A lower bound worked in full for NS₂⁻ with N–S1 at 2 Å, (4e, 4o)

The model geometry is C2v, with these bond lengths in Å: each N–S 1.65. Angle: S1–N–S2 122°. From there N–S1 is set to 2 Å, the pieces moving rigidly. H is the Coulomb Hamiltonian of 4 electrons in the 4 natural orbitals of a ¹A′ CASSCF/cc-pVDZ solution, with 18 inner orbitals (15 a′, 3 a″) kept full.

Orbitals (Cs labels; main atomic weights):
1 (a′): σ(N–S1); N 2p 57%, S1 3p 37%
2 (a″): π(N–S2); S2 3p 56%, N 2p 42%
3 (a″): π*(N–S2); N 2p 56%, S2 3p 39%
4 (a′): σ*(N–S1); S1 3p 57%, N 2p 28%

With E_pq = Σ_σ a†_pσ a_qσ, and leaving out the constant energy of the nuclei and inner orbitals, H = Σ h_pq E_pq + ½ Σ (pq|rs)(E_pq E_rs − δ_qr E_ps). The integrals below, rounded to whole millihartrees (mEh), define this finite model, whose lower bounds say nothing about the continuum. Those not related to them by permutation symmetry are zero.
h₁₁ = −1497, h₂₂ = −1350, h₃₃ = −1227, h₄₄ = −1017, h₁₄ = 326, h₂₃ = 262
(11|11) = 521, (22|22) = 420, (33|33) = 467, (44|44) = 522, (11|22) = 345, (11|33) = 395, (11|44) = 506, (22|33) = 425, (22|44) = 324, (33|44) = 379
(12|12) = 12, (13|13) = 17, (14|14) = 166, (23|23) = 142, (24|24) = 8, (34|34) = 16
(11|14) = −113, (11|23) = −127, (12|13) = −13, (12|24) = −8, (12|34) = 12, (13|24) = 10, (13|34) = −15, (14|22) = −106, (14|23) = 74, (14|33) = −136, (14|44) = −86, (22|23) = −38, (23|33) = −89, (23|44) = −122, (24|34) = −10

Enclose its lowest singlet energy E by a trial state and a certificate short enough to check.

Energy bounds are rounded outwards (lower ones down, upper ones up), and floors on eigenvalues and the certificate's constant are rounded down. Gaps come from the printed energies.

The determinant Φ with occupations |2200⟩ has E₀ = 2h₁₁ + 2h₂₂ + (11|11) + (22|22) + 4(11|22) − 2(12|12) = −3397. These orthogonal functions have its spin:
E₃₂²Φ/2, with coupling to Φ (23|23) = 142, lies −2h₂₂ + 2h₃₃ − (22|22) + (33|33) − 4(11|22) + 4(11|33) + 2(12|12) − 2(13|13) = 483 above it
E₄₁²Φ/2, with coupling to Φ (14|14) = 166, lies −2h₁₁ + 2h₄₄ − (11|11) + (44|44) − 4(11|22) + 4(22|44) + 2(12|12) − 2(24|24) = 885 above it
E₃₂E₄₁Φ, with squared norm 4 and coupling to Φ −2(13|24) + 4(14|23) = 276
E₃₁²E₄₂²Φ/4, with coupling to Φ 0
On Φ and these, H − E₀ has the lower triangle [0; 142, 483; 166, 0, 885; 276, 272, 272, 3846; 0, 166, 142, 276, 1382]. The coefficients 1, −0.25, −0.17, −0.04, 0.05 give E ≤ −3397 − 82.6762/1.1003 ≤ −3472.13. Full CI, which is numerically exact, gives E ≤ −3474.286, so the correlation energy E₀ − E is 77.286 mEh.

On 4 electrons, H is a sum over pairs of K = (h + h′)/3 + v, where h and h′ act on the pair's two electrons and v is their repulsion. A singlet has on average 3 singlet and 3 triplet pairs. Each costs at least K's lowest eigenvalue for its spin (the D condition). The normalized pair 11 has 2×(−1497)/3 + 521 = −477.0, and 12 has (−1497 − 1350)/3 + 345 ± 12. Here are K's blocks, as rounded lower triangles, each with a floor on its eigenvalues that was proved by exact elimination.
Singlet 11, 14, 22, 23, 33, 44: [−477.0; −6.1, −166.0; 12.0, −11.3, −480.0; −18.4, 22.0, 69.8, −292.0; 17.0, −21.2, 142.0, −2.4, −351.0; 166.0, 32.1, 8.0, −14.1, 16.0, −156.0] ≥ −584.5
Singlet 12, 13, 24, 34: [−592.0; −52.7, −496.0; −5.3, 86.0, −457.0; 84.0, −42.3, −44.7, −353.0] ≥ −636.9
Triplet 12, 13, 24, 34: [−616.0; −26.7, −530.0; −10.7, −62.0, −473.0; −64.0, 12.3, −24.7, −385.0] ≥ −643.3
Triplet 14, 23: [−498.0; 2.0, −576.0] ≥ −576.1
So E ≥ −3×636.9 − 3×643.3 = −3840.6, a gap of 474% of the correlation energy.

Holes give the Q condition. The full shell has the Fock elements F₁₁ = −1497 + 521 + 2×345 − 12 + 2×395 − 17 + 2×506 − 166 = 1321, F₂₂ = −1350 + 420 + 2×345 − 12 + 2×425 − 142 + 2×324 − 8 = 1096, F₃₃ = −1227 + 467 + 2×395 − 17 + 2×425 − 142 + 2×379 − 16 = 1463, F₄₄ = −1017 + 522 + 2×506 − 166 + 2×324 − 8 + 2×379 − 16 = 1733, F₁₄ = −334 and F₂₃ = −340, and the energy tr(h + F) = 522. Its 4 holes have −F for h and the same repulsion, and form 3 singlet and 3 triplet pairs.
Singlet 11, 14, 22, 23, 33, 44: [−359.7; −2.4, −346.0; 12.0, −11.3, −310.7; −18.4, 22.0, 106.5, −286.0; 17.0, −21.2, 142.0, 34.4, −508.3; 166.0, 35.8, 8.0, −14.1, 16.0, −633.3] ≥ −715.3
Singlet 12, 13, 24, 34: [−448.7; −26.7, −516.0; −2.7, 86.0, −611.0; 84.0, −39.7, −18.7, −670.3] ≥ −703.5
Triplet 12, 13, 24, 34: [−472.7; −0.7, −550.0; −13.3, −62.0, −627.0; −64.0, 9.7, 1.3, −702.3] ≥ −719.5
Triplet 14, 23: [−678.0; 2.0, −570.0] ≥ −678.1
So E ≥ 522 − 3×715.3 − 3×719.5 = −3782.4, a gap of 399%.

Subtracting squares first does better. Let γ_pq = ⟨E_pq⟩ and Γ_pq,rs = Σ_στ ⟨a†_pσ a†_qτ a_sτ a_rσ⟩ = Γ_qp,sr = Γ_rs,pq in a real state, so that ⟨H⟩ = Σ h_pq γ_pq + ½ Σ (pr|qs) Γ_pq,rs. ‖B‖² is ⟨B†B⟩ summed over any spin components, and P†_pq = a†_p↑a†_q↓ + a†_q↑a†_p↓ (one term if p = q).
s₁ = ‖P†₂₃ + 0.89P†₂₂ + 0.19P†₃₃‖² = 2.8282 − 1.7921γ₂₂ − 1.0361γ₃₃ − 2.16γ₂₃ + 0.39605Γ₂₂,₂₂ + Γ₂₃,₂₃ + Γ₂₃,₃₂ + 0.01805Γ₃₃,₃₃ + 1.78Γ₂₂,₂₃ + 0.1691Γ₂₂,₃₃ + 0.38Γ₂₃,₃₃
s₂ = ‖E₂₃ + 0.8E₁₄ + 0.34E₃₂ + 0.24E₄₁‖² = 0.0576γ₁₁ + 0.1156γ₂₂ + γ₃₃ + 0.64γ₄₄ + 0.6976Γ₁₄,₄₁ + 1.1156Γ₂₃,₃₂ + 0.384Γ₁₁,₄₄ + 1.024Γ₁₂,₄₃ + 1.7632Γ₁₃,₄₂ + 0.68Γ₂₂,₃₃
s₃ = ‖P†₂₂ + 0.66P†₁₁ + 0.3P†₃₃ + 0.13P†₄₄‖² = 1.5425 − 0.4356γ₁₁ − γ₂₂ − 0.09γ₃₃ − 0.0169γ₄₄ + 0.2178Γ₁₁,₁₁ + 0.5Γ₂₂,₂₂ + 0.045Γ₃₃,₃₃ + 0.00845Γ₄₄,₄₄ + 0.66Γ₁₁,₂₂ + 0.198Γ₁₁,₃₃ + 0.0858Γ₁₁,₄₄ + 0.3Γ₂₂,₃₃ + 0.13Γ₂₂,₄₄ + 0.039Γ₃₃,₄₄
s₄ = ‖P†₁₁ − 0.64P†₂₂ + 0.18P†₄₄ − 0.12P†₃₃‖² = 1.4564 − γ₁₁ − 0.4096γ₂₂ − 0.0144γ₃₃ − 0.0324γ₄₄ + 0.5Γ₁₁,₁₁ + 0.2048Γ₂₂,₂₂ + 0.0072Γ₃₃,₃₃ + 0.0162Γ₄₄,₄₄ − 0.64Γ₁₁,₂₂ − 0.12Γ₁₁,₃₃ + 0.18Γ₁₁,₄₄ + 0.0768Γ₂₂,₃₃ − 0.1152Γ₂₂,₄₄ − 0.0216Γ₃₃,₄₄
s₅ = ‖E₁₄ + 0.19E₄₁ + 0.1E₃₂ − 0.07E₃₃‖² = 0.0361γ₁₁ + 0.01γ₂₂ + 0.0049γ₃₃ + γ₄₄ − 0.014γ₂₃ + 1.0361Γ₁₄,₄₁ + 0.01Γ₂₃,₃₂ + 0.0049Γ₃₃,₃₃ + 0.38Γ₁₁,₄₄ + 0.2Γ₁₂,₄₃ + 0.038Γ₁₃,₄₂ − 0.1666Γ₁₃,₄₃ − 0.014Γ₂₃,₃₃
s₆ = ‖P†₁₄ − 0.49P†₁₁ − 0.16P†₄₄‖² = 2.2657 − 1.2401γ₁₁ − 1.0256γ₄₄ + 1.3γ₁₄ + 0.12005Γ₁₁,₁₁ + Γ₁₄,₁₄ + Γ₁₄,₄₁ + 0.0128Γ₄₄,₄₄ − 0.98Γ₁₁,₁₄ + 0.0784Γ₁₁,₄₄ − 0.32Γ₁₄,₄₄
s₇ = ‖E₁₂ + 0.39E₄₃ − 0.35E₁₃ − 0.25E₂₄‖² = γ₂₂ + 0.2746γ₃₃ + 0.0625γ₄₄ − 0.7γ₂₃ + Γ₁₂,₂₁ + 0.1225Γ₁₃,₃₁ + 0.0625Γ₂₄,₄₂ + 0.1521Γ₃₄,₄₃ − 0.7Γ₁₂,₃₁ + 0.78Γ₁₃,₂₄ − 0.273Γ₁₃,₃₄ − 0.5Γ₁₄,₂₂ + 0.175Γ₁₄,₃₂ − 0.195Γ₂₃,₄₄
s₈ = ‖E₁₃ + 0.63E₂₄ − 0.43E₂₁ − 0.4E₃₄‖² = 0.1849γ₁₁ + γ₃₃ + 0.5569γ₄₄ − 0.5418γ₁₄ + 0.1849Γ₁₂,₂₁ + Γ₁₃,₃₁ + 0.3969Γ₂₄,₄₂ + 0.16Γ₃₄,₄₃ − 0.86Γ₁₁,₂₃ − 0.5418Γ₁₂,₂₄ + 0.344Γ₁₃,₂₄ + 1.26Γ₁₄,₃₂ − 0.8Γ₁₄,₃₃ − 0.504Γ₂₄,₄₃
s₉ = ‖E₁₃ + 0.28E₁₂ + 0.12E₄₃ − 0.06E₂₄‖² = 0.0784γ₂₂ + 1.0144γ₃₃ + 0.0036γ₄₄ + 0.56γ₂₃ + 0.0784Γ₁₂,₂₁ + Γ₁₃,₃₁ + 0.0036Γ₂₄,₄₂ + 0.0144Γ₃₄,₄₃ + 0.56Γ₁₂,₃₁ + 0.0672Γ₁₃,₂₄ + 0.24Γ₁₃,₃₄ − 0.0336Γ₁₄,₂₂ − 0.12Γ₁₄,₃₂ − 0.0144Γ₂₃,₄₄

In ⟨H⟩ − 89.2s₁ − 88s₂ − 81s₃ − 69.4s₄ − 187s₅ − 22.3s₆ − 29s₇ − 30s₈ − 4s₉, these coefficients change:
constant: −2.8282×89.2 − 1.5425×81 − 1.4564×69.4 − 2.2657×22.3 ≥ −528.82
γ₁₁: −1497 − 0.0576×88 + 0.4356×81 + 69.4 − 0.0361×187 + 1.2401×22.3 − 0.1849×30 ≈ −1382.03
γ₂₂: −1350 + 1.7921×89.2 − 0.1156×88 + 81 + 0.4096×69.4 − 0.01×187 − 29 − 0.0784×4 ≈ −1122.07
γ₃₃: −1227 + 1.0361×89.2 − 88 + 0.09×81 + 0.0144×69.4 − 0.0049×187 − 0.2746×29 − 30 − 1.0144×4 ≈ −1257.23
γ₄₄: −1017 − 0.64×88 + 0.0169×81 + 0.0324×69.4 − 187 + 1.0256×22.3 − 0.0625×29 − 0.5569×30 − 0.0036×4 ≈ −1252.37
γ₁₄: 652 − 1.3×22.3 + 0.5418×30 ≈ 639.26
γ₂₃: 524 + 2.16×89.2 + 0.014×187 + 0.7×29 − 0.56×4 = 737.35
Γ₁₁,₁₁: 260.5 − 0.2178×81 − 0.5×69.4 − 0.12005×22.3 ≈ 205.48
Γ₁₂,₂₁: 12 − 29 − 0.1849×30 − 0.0784×4 ≈ −22.86
Γ₁₃,₃₁: 17 − 0.1225×29 − 30 − 4 ≈ −20.55
Γ₁₄,₁₄: 506 − 22.3 = 483.7
Γ₁₄,₄₁: 166 − 0.6976×88 − 1.0361×187 − 22.3 ≈ −111.44
Γ₂₂,₂₂: 210 − 0.39605×89.2 − 0.5×81 − 0.2048×69.4 ≈ 119.96
Γ₂₃,₂₃: 425 − 89.2 = 335.8
Γ₂₃,₃₂: 142 − 89.2 − 1.1156×88 − 0.01×187 ≈ −47.24
Γ₂₄,₄₂: 8 − 0.0625×29 − 0.3969×30 − 0.0036×4 ≈ −5.73
Γ₃₃,₃₃: 233.5 − 0.01805×89.2 − 0.045×81 − 0.0072×69.4 − 0.0049×187 ≈ 226.83
Γ₃₄,₄₃: 16 − 0.1521×29 − 0.16×30 − 0.0144×4 ≈ 6.73
Γ₄₄,₄₄: 261 − 0.00845×81 − 0.0162×69.4 − 0.0128×22.3 ≈ 258.91
Γ₁₁,₁₄: −226 + 0.98×22.3 ≈ −204.15
Γ₁₁,₂₂: 12 − 0.66×81 + 0.64×69.4 ≈ 2.96
Γ₁₁,₂₃: −26 + 0.86×30 = −0.2
Γ₁₁,₃₃: 17 − 0.198×81 + 0.12×69.4 = 9.29
Γ₁₁,₄₄: 166 − 0.384×88 − 0.0858×81 − 0.18×69.4 − 0.38×187 − 0.0784×22.3 ≈ 39.96
Γ₁₂,₂₄: −16 + 0.5418×30 ≈ 0.25
Γ₁₂,₃₁: −26 + 0.7×29 − 0.56×4 = −7.94
Γ₁₂,₄₃: 148 − 1.024×88 − 0.2×187 ≈ 20.49
Γ₁₃,₂₄: 24 − 0.78×29 − 0.344×30 − 0.0672×4 ≈ −9.21
Γ₁₃,₃₄: −30 + 0.273×29 − 0.24×4 ≈ −23.04
Γ₁₃,₄₂: 148 − 1.7632×88 − 0.038×187 ≈ −14.27
Γ₁₃,₄₃: −272 + 0.1666×187 ≈ −240.85
Γ₁₄,₂₂: −16 + 0.5×29 + 0.0336×4 ≈ −1.37
Γ₁₄,₃₂: 20 − 0.175×29 − 1.26×30 + 0.12×4 ≈ −22.4
Γ₁₄,₃₃: −30 + 0.8×30 = −6
Γ₁₄,₄₄: −172 + 0.32×22.3 ≈ −164.86
Γ₂₂,₂₃: −76 − 1.78×89.2 ≈ −234.78
Γ₂₂,₃₃: 142 − 0.1691×89.2 − 0.68×88 − 0.3×81 − 0.0768×69.4 ≈ 37.45
Γ₂₂,₄₄: 8 − 0.13×81 + 0.1152×69.4 ≈ 5.46
Γ₂₃,₃₃: −178 − 0.38×89.2 + 0.014×187 ≈ −209.28
Γ₂₃,₄₄: −20 + 0.195×29 + 0.0144×4 ≈ −14.29
Γ₂₄,₄₃: −20 + 0.504×30 = −4.88
Γ₃₃,₄₄: 16 − 0.039×81 + 0.0216×69.4 ≈ 14.34
Sharing each, unrounded, among its equal moments gives new integrals, and a new K.
Singlet 11, 14, 22, 23, 33, 44: [−510.39; 6.32, −505.87; 2.96, −0.97, −508.13; −0.14, 0.80, 7.78, −504.54; 9.29, −4.24, 37.45, 25.81, −384.49; 39.96, 34.10, 5.46, −10.10, 14.34, −317.10] ≥ −518.70
Singlet 12, 13, 24, 34: [−512.56; −8.08, −505.30; 0.67, −11.74, −473.21; 20.24, −25.40, −1.55, −450.80] ≥ −518.70
Triplet 12, 13, 24, 34: [−466.84; −0.14, −464.20; −0.42, 2.53, −461.75; −0.24, 2.36, 3.33, −464.26] ≥ −466.88
Triplet 14, 23: [−282.99; 23.20, −410.06] ≥ −414.17
So E ≥ −528.82 − 3×518.70 − 3×466.88 = −3485.56, a gap of 15%, and with the short trial state −3485.56 ≤ E ≤ −3472.13.

What each square buys, with the weights optimized afresh each time:
square | E ≥ with those up to it | E ≥ with all but it
s₁ | −3696 | −3629.0
s₂ | −3626.9 | −3586.6
s₃ | −3588.2 | −3573.1
s₄ | −3568.2 | −3562.1
s₅ | −3533.0 | −3514.6
s₆ | −3518.6 | −3507.4
s₇ | −3507.8 | −3516.4
s₈ | −3486.1 | −3506.5
s₉ | −3485.3 | −3486.1

A semidefinite program over all squares of aa, a†a† and a†a (DQG) certifies −3477.85 (a gap of 4.6%, in 0.02 s). Adding T1 and T2′, the sums of two squares of cubic operators whose three-electron terms cancel, gives −3474.527 (a gap of 0.31%, in 0.04 s).